Boundary terms in a cluster bound for the two-orbital Kanamori model on the square bilayer at n = 15/8

Spin-½ electrons move on an infinite two-dimensional lattice with sites A and B in each cell. Each site i also has a second orbital, labelled i′. Each cell's bonds, with the far end's cell offset in brackets, are of two types:
  α: A–A(1,0), B–B(1,0), A–A(0,1), B–B(0,1)
  β (between the layers): A–B
Each site has five bonds.

  H = Σ_bonds [−t T_ij − t′ T_i′j′] + Σ_sites [U d_i + U₂ d_i′ + U′ n_i n_i′ − J_H(2 S_i·S_i′ + (1/2) n_i n_i′ − P_ii′)],

with T_ij = Σ_σ (c†_iσ c_jσ + h.c.), n_i = n_i↑ + n_i↓, d_i = n_i↑ n_i↓, S_i the spin at i and P_ij = c†_i↑ c†_i↓ c_j↓ c_j↑ + h.c. Here t = 1, t′ = 1, U = 6, U₂ = 6, U′ = 3 and J_H = 1.5. There are n = 15/8 electrons per site, or 15/4 per cell, and e is the ground-state energy per site.

Take the cluster A00 B00 A01, with sites numbered 1 to 3 in that order. Sites are named by position, so B10 is site B of cell (1,0). Which equalities between the means of equivalent operators raise its lower bound on e most, starting from equal weights?

Bounds are rounded outwards (lower ones down, upper ones up). Gaps and percentages come from the printed numbers.

Averaging a ground state over the lattice's symmetries keeps its energy and gives equivalent terms equal means. All sites are equivalent. So if a cluster operator h has the same total coefficient, for each type of term, as one cell of H − μ Σ (n_i + n_i′), then 2e − 3.75μ = ⟨h⟩, which is at least the lowest level λ of h over all sectors of particle number and Sᶻ. Each bound has its own best μ, and a cluster's means refer to a mixture of the lowest states of h with the right density. The cluster has the bonds α 13, β 12. Equal weights give
  h = −4(T_13 + T_1′3′) − (T_12 + T_1′2′) + 4(d_1 + d_1′ + d_2 + d_2′ + d_3 + d_3′) + 1.5(n_1 n_1′ + n_2 n_2′ + n_3 n_3′) − 2(S_1·S_1′ + S_2·S_2′ + S_3·S_3′) + (P_11′ + P_22′ + P_33′) − μ[(2/3)(n_1 + n_1′ + n_2 + n_2′ + n_3 + n_3′)],
and e ≥ −4.7169 at μ ≈ 1.93. The largest sector has 400 states. Some of the means that should agree are (uncertified)
  d_1 0.191, d_2 0.013, d_3 0.189;
  d_1′ 0.188, d_2′ 0.009, d_3′ 0.179;
  n_1 n_1′ 0.934, n_2 n_2′ 0.682, n_3 n_3′ 0.916;
  S_1·S_1′ 0.034, S_2·S_2′ 0.158, S_3·S_3′ 0.035;
  P_11′ −0.021, P_22′ −0.003, P_33′ −0.021;
  n_1 0.994, n_2 0.946, n_3 0.992;
  n_1′ 0.984, n_2′ 0.740, n_3′ 0.968.

Upper bounds come from trial states. Uncorrelated sites, filled at random so as to minimize just the on-site terms, have energy 1.3125. A Hartree–Fock state in a doubled cell (local spins up to 0.42 per orbital, a net spin of 0.05 per site, densities that differ by up to 0.24 on equivalent sites) gives e ≤ 0.0344. Separate strips holding 3/5 of the bonds, in matrix-product states of bond dimension 50, give e ≤ 0.3923. A gap is the distance from a lower bound to 0.0344, relative to the energy 1.3125 − 0.0344 = 1.2781 gained over the uncorrelated sites.

If operators F and G are equivalent in the lattice, a multiple of F − G may be added to h, and the best one forces ⟨F⟩ = ⟨G⟩. We write X_ij = Σ_σ (c†_iσ c_jσ + h.c.) n_i,−σ. For the five types of operator whose means disagree most, among simple ones on up to three orbitals, imposing just the most violated relation gives
  n_1 n_1′ − n_2 n_2′, with mean 0.252: e ≥ −4.6541;
  n_1′ − n_2′, with mean 0.244: e ≥ −4.7169;
  T_11′ − T_22′, with mean 0.234: e ≥ −4.7169;
  n_2 T_11′ − n_1 T_22′, with mean 0.232: e ≥ −4.7169;
  n_2′ T_11′ − n_1′ T_22′, with mean 0.232: e ≥ −4.7169.
Each step below makes such trials and keeps the best, reoptimizing all coefficients. An arrow is a translation, and ~ another symmetry.
step | F | G | their sites | ⟨F⟩, ⟨G⟩ before | both after | lower bound | its rise as a share of the starting gap
1 | n_1 n_1′ | n_2 n_2′ | A00 ~ B00 | 0.934, 0.682 | 0.782 | −4.6541 | 1.3%
2 | d_3 | d_2 | A01 ~ B00 | 0.199, 0.015 | 0.107 | −4.4835 | 3.6%
3 | d_3′ | d_2′ | A01 ~ B00 | 0.211, 0.014 | 0.123 | −4.3026 | 3.8%
4 | n_1′ S_2·S_2′ | n_2′ S_1·S_1′ | A00 B00 ~ B00 A00 | 0.139, 0.029 | 0.049 | −4.2197 | 1.7%
5 | n_2′ T_23 | n_3′ T_23 | B00 A01 ~ A01 B00 | 0.641, 0.494 | 0.238 | −4.2166 | 0.1%
6 | X_23 | X_32 | B00 A01 ~ A01 B00 | 0.324, 0.136 | 0.200 | −4.1915 | 0.5%
7 | P_33′ | P_22′ | A01 ~ B00 | −0.014, −0.123 | −0.022 | −4.1610 | 0.6%
8 | X_2′3′ | X_3′2′ | B00 A01 ~ A01 B00 | 0.366, 0.177 | 0.227 | −4.1285 | 0.7%
9 | T_11′ | T_22′ | A00 ~ B00 | −0.022, −0.213 | 0.001 | −4.1285 | 0%
10 | n_2 T_2′3′ | n_3 T_2′3′ | B00 A01 ~ A01 B00 | 0.513, 0.392 | 0.329 | −4.1138 | 0.3%
11 | X_13 | X_31 | A00 A01 ~ A01 A00 | 0.831, 0.728 | 0.786 | −4.1067 | 0.1%
12 | n_3 T_1′3′ | n_1 T_1′3′ | A01 A00 ~ A00 A01 | 1.612, 1.536 | 1.572 | −4.0984 | 0.2%

At step 3 the largest mismatch, 0.280 between n_2 n_3′ and n_2′ n_3, would have gained 0.0180, against 0.1809 for the one kept. Steps 4, 5, 6, 8, 9, 10, 11 and 12 bring in operators that h did not contain. Rounded to three decimals, which removes step 9, the final certificate, at μ = 2.297, adds to h
  0.871(n_1 n_1′ − n_2 n_2′) + 3.141(d_3 − d_2) + 3.041(d_3′ − d_2′) + 1.896(n_1′ S_2·S_2′ − n_2′ S_1·S_1′) + 0.433(n_2′ T_23 − n_3′ T_23) + 0.717(X_23 − X_32) + 1.018(P_33′ − P_22′) + 0.711(X_2′3′ − X_3′2′) + 0.414(n_2 T_2′3′ − n_3 T_2′3′) + 0.801(X_13 − X_31) + 0.433(n_3 T_1′3′ − n_1 T_1′3′).
With 0, 1, 2, … electrons the lowest levels are about 0.00, −5.65, −10.79, −13.96, −16.761, −16.810, −16.811, −16.811, −16.68, −8.78, 0.01, 11.62, 23.62. The proved minimum gives e ≥ [−16.8108 + 2.297 × 3.75]/2 ≥ −4.0986. A separate certificate, not shown, has less rounded coefficients, and its own minimum over all particle numbers gives −4.0984.

Optimizing the weights of H's terms imposes 14 relations and gives −4.0924. Whole families (on any orbitals, primed or not), with Y_ij = Σ_σ (c†_iσ c_jσ + h.c.)(n_i,−σ − n_j,−σ)², S_ij = ½ c†_i σ c_j + h.c. (σ being the Pauli matrices) and R_kij = c†_k↑ c†_k↓ (c_i↓ c_j↑ + c_j↓ c_i↑) + h.c., add to that:
family | more relations | lower bound | share of that gap closed
+ X_ij | 16 | −4.0551 | 0.9%
+ n_i d_j | 16 | −4.0716 | 0.5%
+ S_k·S_ij | 18 | −4.0791 | 0.3%
+ n_k S_i·S_j | 18 | −4.0841 | 0.2%
+ d_k S_i·S_j | 18 | −4.0862 | 0.2%
+ the families on up to two orbitals together | 56 | −4.0521 | 1.0%
The single families' largest mismatches at the optimized weights are X_11′ −0.002 against X_22′ −0.143; n_1 d_1′ 0.116 against n_2 d_2′ 0.094; S_3·S_2′3′ 0.010 against S_2·S_2′3′ −0.033; n_3 S_2·S_2′ 0.052 against n_2 S_3·S_3′ 0.046; d_2 S_1·S_2′ 0.003 against d_1 S_1′·S_2 −0.0003.
The families R_kij, n_k T_ij, d_k T_ij, n_k n_i n_j, d_i d_j, T_ij, n_i n_j, S_i·S_j, P_ij and Y_ij, with 84 relations in all, gain next to nothing alone and have no row. The last row took 6 s from a warm start, and the twelve chosen relations reach 93% of its gain over their starting point.

The gap 4.0865 of the best bound splits among the terms of H by the difference of their uncertified means:
term | coefficient per site | mean in the bound | in the best trial state | part of the gap
d_i | 6 | 0.152 | 0.066 | −0.516
d_i′ | 6 | 0.152 | 0.070 | −0.492
n_i n_i′ | 2.25 | 0.827 | 0.873 | 0.104
S_i·S_i′ | −3 | 0.048 | 0.150 | −0.306
P_ii′ | 1.5 | −0.026 | −0.001 | 0.038
T_ij on α bonds | −2 | 1.737 | 0.473 | 2.528
T_i′j′ on α bonds | −2 | 1.737 | 0.455 | 2.564
T_ij on β bonds | −0.5 | 0.604 | 0.445 | 0.080
T_i′j′ on β bonds | −0.5 | 0.604 | 0.431 | 0.087

Result: −4.0521 ≤ e ≤ 0.0344, a gap of 320%. The lower bound comes from adding the families on up to two orbitals together, by a separate certificate that is not shown.